Ground state of 10 particles with the Yukawa repulsion exp(−2r)/r on a sphere under gravity

10 identical classical particles lie on the sphere ρ² + z² = 1, each with the energy U = (1 + z) (ρ is the distance from the z axis). Each of the 45 pairs adds v = exp(−2r)/r, with r the straight-line distance. Enclose the lowest energy E₀ over all configurations.

Bounds are rounded outwards (lower ones down, upper ones up). Gaps come from the printed bounds.

The tangent in r² at r = 1.49 gives v ≥ 0.10192 − 0.030557r² (rounded outwards). All points lie in a ball of squared radius 1, so Σ_pairs r² ≤ 100, while U ≥ 0, and E₀ ≥ 1.53.

The best of 600 numerical descents (point group C2v), with its particles grouped by place on the meridian, and with distances and energies from the unrounded positions:
particles | ρ | z | azimuths φ (°) | nearest r | ΣU | Σv within
2 | 1 | −0.008 | 120 300 | 0.849 | 1.98364 | 0.00916
4 | 0.964 | −0.266 | 0 60 180 240 | 0.874 | 2.93558 | 0.36031
2 | 0.634 | −0.774 | 120 300 | 0.79 | 0.45279 | 0.06256
2 | 0.458 | −0.889 | 30 210 | 0.79 | 0.22165 | 0.17525
Pairs between rows add 0.59592 (1 with 2), 0.46186 (1 with 3), 0.16953 (1 with 4), 0.70232 (2 with 3), 0.92402 (2 with 4), 1.04258 (3 with 4). The total, verified and rounded up, gives E₀ ≤ 10.0972.

Let K(x, x′) = Σ_m K_m(s, s′) cos m(φ − φ′), s being the place on the meridian. If each K_m is a positive semidefinite form in a few functions of s, then Σ_ij K, with i = j included, is a sum of squares. Subtracting it and sharing the one-body terms among the pairs gives E₀ ≥ 45 min [v − 2K(x, x′) + W(x) + W(x′)] with W = [U − K(x, x)]/9. With functions adapted to the trial configuration above, a semidefinite program picks K at sampled positions, and the minimum is then bounded rigorously on small cells that cover all positions. Its dual, the relaxed optimum, is a pair distribution that no configuration need have. The table gives its (uncertified) particle count and mean z in zones cut midway between the rows above, omitting zones with under 0.01 and merging neighbours whose means nearly coincide. Gaps are relative to 10a|v′(a)| = 5.82, with a = 0.849 the median nearest distance.
functions for m = 0, 1, … | relaxed optimum | lower bound | gap | seconds
4 1 1 | 2.43 at 0.04, 0.07 at −0.26, 7.43 at −0.79, 0.07 at −0.9 | 7.65 | 42% | 7.9
5 2 1 1 | 1.68 at 0.21, 0.51 at −0.43, 7.51 at −0.69, 0.3 at −0.86 | 8.86 | 21% | 8.3
6 4 3 2 1 1 | 3.22 at −0.06, 2.5 at −0.38, 2.48 at −0.74, 1.8 at −0.89 | 9.960 | 2.4% | 9.0
9 6 5 4 3 2 1 1 | 2.46 at −0.07, 3.64 at −0.28, 3.9 at −0.83 | 10.0767 | 0.35% | 11
11 9 8 7 6 5 4 3 2 1 | 2.56 at −0.07, 3.63 at −0.29, 3.81 at −0.84 | 10.0864 | 0.19% | 14

A harmonic costs nothing on a thin ring where its own sum vanishes. On the trial's largest row, the unrounded angles give Σ_ij cos m(φ − φ′) = 0, 3.88, 0, 4.24, 0, 15.99, 0, 3.54, 0 for m = 1 to 9. Of the best kernel's gap of 0.0108 (with shares from unrounded values), 30% is the trial's Σ_ij K, led by m = 2 (14%), m = 0 (7%) and m = 4 (6%). Passing from sampled positions to whole cells loses 24%, and the rest is pairs above the minimum.

The number n of particles with z > cos(11π/16) ≈ −0.556 is 6 in the trial and 6.19 in the best kernel's relaxed optimum. Once n is fixed, pairs with two, one or no particles there can have separate minima. For n = 6 a new kernel gives 15 × 0.2238405 + 24 × 0.2242426 + 6 × 0.22463 ≥ 10.0872. One more kernel is made for n = 0 to 5 together and one for n = 7 to 10 together (46 s in all), and each n takes the best bound from any kernel, the earlier ones included:
n | E, at least
0 to 3 | 10.1233
4 | 10.1101
5 | 10.0966
6 | 10.0872
7 | 10.0954
8 | 10.1270
9 to 10 | 10.1574
Bounds above 10.0972 rule out all but n = 5 to 7 for a ground state. In all, 10.0872 ≤ E₀ ≤ 10.0972, a gap of 0.17% against the tangent's 147%.